Delsarte–Yudin and Cohn–Woo three-point bounds for 40 axes on ℝP⁴ with the Coulomb repulsion 1/r

N = 40 undirected axes in ℝ⁵ act as classical particles. Two at an angle θ have the distance r = sin θ. The energy E sums 1/r over all 780 pairs, and E₀ is its minimum.

Bounds are rounded outwards (lower ones down, upper ones up). The percentages that pairs and triples leave or close come from the printed bounds.

With t = cos²θ, a pair has f(t) = 1/(1 − t)^(1/2). The zonal polynomials of ℝP⁴ are P₁ = (5t − 1)/4, P₂ = (21t² − 14t + 1)/8, P₃ = (429t³ − 495t² + 135t − 5)/64, P₄ = (2431t⁴ − 4004t³ + 2002t² − 308t + 7)/128, … By the addition theorem, each structure factor S_k = 1 + (1/20) Σ_pairs P_k(t) is a sum of squares. For h = Σ c_k P_k,
E = 800 c₀ − 20 h(1) + Σ_pairs (f − h) + 20 Σ_(k≥1) c_k S_k,
so E₀ ≥ 800 c₀ − 20 h(1) if h ≤ f and c₁, c₂, … ≥ 0.

Where should h touch f? The uniform moments are ⟨t^j⟩ = 1/5, 3/35, 1/21, 1/33, … If S₁ to S_m vanished, a particle's 39 partners would have Σ t^j = 40⟨t^j⟩ − 1 = 7, 17/7, 19/21, 7/33, … up to j = m. Rule m, the Gauss or Radau quadrature for these sums, puts w partners at each root t of a polynomial. As f's derivatives are nonnegative, its Hermite interpolant there is an h ≤ f. Each has c_k ≥ 0, and proves E₀ ≥ 20 Σ w f. The last column is the rule's own 1 + Σ w P_(m+1)(t), which no real configuration can make negative. All entries are calculated from the unrounded t and w.
m | polynomial | t (w) | f(t) | lower bound | S_(m+1)
1 | 39t − 7 | 7/39 (39) | 1.104 | 861.0 | −3.1
2 | t(49t − 17) | 0 (18.82), 0.347 (20.18) | 1.000, 1.237 | 875.81 | −0.42
3 | 105t² − 42t + 1 | 0.025 (21.79), 0.375 (17.21) | 1.013, 1.264 | 876.675 | 2.4
At m = 4, the rule has a root outside (0, 1). Rule 3 has S₅ = 0.94, S₆ = −0.067, S₇ = 1.9, S₈ = 0.81, S₉ = 0.97. Imposing S_k ≥ 0 up to k = 16 gives 876.681.

For an explicit h of degree 3, round the nodes to 0.03, 0.03, 0.37, 0.37 (doubled where h is tangent). Calculated unrounded and shown to 6 decimals, f's divided differences are
order 0: 1.015346, 1.015346, 1.259882, 1.259882
order 1: 0.523374, 0.719222, 0.999906
order 2: 0.576022, 0.825542
order 3: 0.733882
h = 1.015346 + 0.523374(t − 0.03) + 0.576022(t − 0.03)² + 0.733882(t − 0.03)²(t − 0.37)
= 0.999919 + 0.505766t + 0.260453t² + 0.733882t³
= 1.158343 + 0.810387 P₁ + 0.421806 P₂ + 0.109484 P₃.
Here f − h = (t − 0.03)²(t − 0.37)² f⁽⁴⁾(ξ)/24 ≥ 0, h(1) = 2.50002 and E₀ ≥ 876.67.

Could real particles follow rule 3? Call its shells A, B. The polynomials ℓ_a = Σ ℓ_ak P_k that are 1 on shell a and 0 on the others are 0.5 − 2.2913 P₁, 0.5 + 2.2913 P₁. Sums of their products would be uniform averages, so a pair in shell c, at t, would carry 40 Σ ℓ_ak ℓ_bk P_k(t)/n_k − ℓ_a(1)δ_bc − ℓ_b(1)δ_ac triangles with the other sides a and b, where n_k = 1, 14 counts harmonics. The table uses the unrounded t and ℓ.
ab on c | Gram determinant (best signs) | count
AA on A | 0.932 | 10.309
AB on A | 0.606 | 10.482
BB on A | 0.345 | 6.727
AA on B | 0.606 | 13.273
AB on B | 0.345 | 8.518
BB on B | 0.335 | 7.691
The counts aren't all integers.

For three distinct particles x, y, z let u = x·y, v = x·z, p = y·z − uv and q = (1 − u²)(1 − v²). The zonal polynomials of the azimuths about x become Q₀ = 1, Q₁ = p, Q₂ = (4p² − q)/3, Q₃ = 2p³ − pq, Q₄ = (16p⁴ − 12p²q + q²)/5, Q₅ = (16p⁵ − 16p³q + 3pq²)/3, … Averaged over triples, for i, j of the parity of k, M_k[i, j] = 38⟨u^i v^j Q_k⟩ + ⟨u^(i+j) (1 − u²)^k⟩ is positive semidefinite, by the same addition theorem, and the Gram determinant requires q ≥ p². A semidefinite program adds this up to total degree D, and interval arithmetic verifies its bound.
D | moments | nearest shells t (w) with w > 0.06, uncertified | lower bound | seconds
12 | 33 | 0 (3.6), 0.03 (18.3), 0.38 (17.1) | no gain | 0.3
16 | 63 | 0.0001 (6.1), 0.03 (15.2), 0.15 (0.9), 0.38 (16.8) | 876.701 | 1.2
20 | 107 | 0.002 (9.3), 0.03 (9.1), 0.09 (3.8), 0.36 (7.2), 0.39 (9.5) | 876.719 | 3.0
24 | 168 | 0.002 (4.7), 0.02 (14.4), 0.12 (3.2), 0.38 (16.7) | 876.728 | 19

The best of 1000 numerical descents has, numerically, 4 kinds of site (16 + 8 + 8 + 8), with t from 0 to 0.523. Its verified energy gives 876.728 ≤ E₀ ≤ 876.917. Random positions average 918.92, so the correlation energy (the amount that the upper bound saves) is 42.00. Pairs alone leave 0.56% of the correlation energy. Triples close 0% of that at D = 12, 8.5% at D = 16, 16.1% at D = 20 and 19.9% at D = 24, leaving 0.45%.

At D = 20 the gain over pairs (uncertified) falls to 78% without M₁, 69% without M₂ and 73% without M₃. It stays above 95% without any one of q ≥ p², M₀, M₄ and M₅. These tests don't cover the other constraints. At D = 24, S₁ to S₇ are 0, 0, 0.00019, 2.5, 0.73, 0.31, 1.5 in the relaxed optimum (where 0 means under 10⁻⁴) and 0.00024, 0.00047, 0.046, 2.4, 0.63, 0.54, 1.3 in the trial. On the trial, the certificate's slack comes from penalized triangles (29%), M₂ (23%), M₃ (19%), M₄ (17%) and smaller terms (12%). No pair's slack can exceed the gap, so interval bounds on it show that a ground state has every r ≥ 0.23.